Pairing of 36 active spin-½ fermions in momentum shells of a periodic square: quasi-spin bounds

Above three frozen levels, the model keeps six levels at ε = 0, 1, 4, 5, 6, 9 (in model units), with room for Ω = 4, 8, 4, 4, 8, 8 time-reversed pairs. All 36 spin-½ fermions are paired (seniority 0). With p_j pairs in level j, and S₊ = Σ S_j₊ creating a pair in any state,
H = 2 p₂ + 8 p₃ + 10 p₄ + 12 p₅ + 18 p₆ − G S₊S₋, G = 0.15.
Bound the lowest energy E in this sector.

Bounds are rounded outwards (lower ones down, upper ones up), and the terms that go into them to the safe side. Gaps come from the printed numbers, unless stated otherwise.

The levels are quasi-spins 2, 4, 2, 2, 4, 4, with S_j₊S_j₋ = p_j(Ω_j − p_j + 1). The Fermi sea p = (4, 8, 4, 2, 0, 0) gives E ≤ 68 − 0.15·(4·1 + 8·1 + 4·1 + 2·3) = 64.7. The total quasi-spin is ≤ 18, so its Casimir gives S₊S₋ ≤ 18·19 = 342 and E ≥ 68 − 0.15·342 = 16.7. The state φ that attains 342 fills each level to 1/2, and has energy (1/2)·328 − 51.3 ≤ 112.70.

Schur complement. The state φ draws 18 of 36 places without replacement, so its energy variance is (18·18/35)·[4432/36 − (328/36)²] ≤ 371.2. Orthogonal to φ the quasi-spin is ≤ 17, so S₊S₋ ≤ 17·18 and H ≥ 68 − 0.15·306 = 22.1. The lower root of (112.7 − E)(22.1 − E) = 371.2 gives E ≥ 18.17.

Cauchy–Schwarz. Here the hole ordering S₊S₋ = S₋S₊ does better. With weights w = 0.06, 0.15, 0.14, 0.17, 0.29, 0.19 of sum 1, S₋S₊ ≤ Σ S_j₋S_j₊/w_j, so H ≥ Σ f_j(p_j) with convex f_j:
f₁ = −(0.15/0.06)(p + 1)(4 − p), increments −5.00, 0, 5.00, 10.00
f₂ = 2 p − (0.15/0.15)(p + 1)(8 − p), increments −4.00, −2.00, 0, 2.00, 4.00, 6.00, 8.00, 10.00
f₃ = 8 p − (0.15/0.14)(p + 1)(4 − p), increments 5.86, 8.00, 10.14, 12.29
f₄ = 10 p − (0.15/0.17)(p + 1)(4 − p), increments 8.24, 10.00, 11.76, 13.53
f₅ = 12 p − (0.15/0.29)(p + 1)(8 − p), increments 8.90, 9.93, 10.97, 12.00, 13.03, 14.07, 15.10, 16.14
f₆ = 18 p − (0.15/0.19)(p + 1)(8 − p), increments 13.26, 14.84, 16.42, 18.00, 19.58, 21.16, 22.74, 24.32
The 18 smallest increments end at 10.00 (next: 10.14) and give p = (4, 8, 2, 2, 2, 0), so E ≥ 0 + 16 + 9.571 + 14.705 + 14.689 − 6.316 ≥ 48.64.

Two-level pieces. Write H as a sum of five pieces, each with one step of the spectrum and a share of G, so that E is at least the sum of their minima. With q pairs above level k, a piece is tridiagonal in q, for two quasi-spins that Perron–Frobenius makes maximal.
k | piece | quasi-spins | q | lowest ≥
1 | 2 q − 0.0015 S₊S₋ | 2, 16 | 14 to 18 | 27.593
2 | 6 q − 0.069 S₊S₋ | 6, 12 | 6 to 18 | 25.723
3 | 2 q − 0.039 S₊S₋ | 8, 10 | 2 to 18 | 0.219
4 | 2 q − 0.039 S₊S₋ | 10, 8 | 0 to 16 | −3.781
5 | 6 q − 0.0015 S₊S₋ | 14, 4 | 0 to 8 | −0.298
Piece 1 has diagonal (27.595, 29.586, 31.583, 33.586, 35.595) and off-diagonal −0.0015·(√1080, √1632, √1632, √1080). Shifted by −27.593, its pivots are 0.00200, 0.778, 3.99, 5.99, 8.0 > 0.
Summing all five, E ≥ 49.45.

Barta. No off-diagonal element of H is positive, so E is at least the least local energy Hψ/ψ of any ψ > 0. With the amplitude Π x_j^p_j on each placement of the 18 pairs, Hψ/ψ = Σ 2ε_j p_j − G[18 + (Σ p_j/x_j)(Σ (Ω_j − p_j) x_j)]. For x = 1, 1, 0.66, 0.35, 0.23, 0.17, the five lowest of the 6,881 fillings p and the highest are
(4, 8, 2, 4, 0, 0): 72 − 0.15·(18 + 26.459·4.52) ≥ 51.36
(4, 8, 0, 4, 2, 0): 80 − 0.15·(18 + 32.125·5.38) ≥ 51.37
(4, 8, 4, 2, 0, 0): 68 − 0.15·(18 + 23.775·3.9) ≥ 51.39
(4, 8, 3, 3, 0, 0): 70 − 0.15·(18 + 25.117·4.21) ≥ 51.43
(4, 8, 1, 4, 1, 0): 76 − 0.15·(18 + 29.292·4.95) ≥ 51.55
(0, 6, 4, 0, 0, 8): 188 − 0.15·(18 + 59.1195·9.24) ≥ 103.36
So E ≥ 51.36.

The projected BCS state (S₁₊ + 0.81 S₂₊ + 0.28 S₃₊ + 0.15 S₄₊ + 0.087 S₅₊ + 0.034 S₆₊)¹⁸|0⟩/18! has a squared norm of about 1.08×10⁻⁷, the t¹⁸ coefficient of (1 + t)⁴ (1 + 0.6561 t)⁸ (1 + 0.0784 t)⁴ (1 + 0.0225 t)⁴ (1 + 0.007569 t)⁸ (1 + 0.001156 t)⁸. It has ⟨p⟩ ≈ 3.90, 7.69, 2.95, 1.70, 1.51, 0.264 and, from unrounded values, Σ 2ε_j⟨p_j⟩ ≤ 78.7476 and ⟨S₊S₋⟩ ≥ 131.6284, so E ≤ 78.7476 − 0.15·131.6284 ≤ 59.004. Barta's least and greatest local energies Hψ/ψ for a converged ψ > 0 (6,881 components, 0.3 s) give 58.906 ≤ E ≤ 58.907, with ⟨p⟩ ≈ 3.90, 7.69, 2.97, 1.73, 1.46, 0.255. That upper bound is a gain of 5.793 on the sea, of which this projected state misses 1.7%.

The column G = 0.15 gives the gap from each lower bound above to 58.907, as a share of that gain. The other two use their own gains, and retuned, unrounded bounds.
method | G = 0.0375 | G = 0.15 | G = 0.6 | time
Casimir | 8465% | 729% | 70% | <1 ms
Schur | 10194% | 703% | 55% | <1 ms
Cauchy–Schwarz | 1302% | 177% | 43% | 0.1 s
two-level pieces | 1065% | 163% | 7.8% | 0.2 s
Barta | 660% | 130% | 7.6% | 70 ms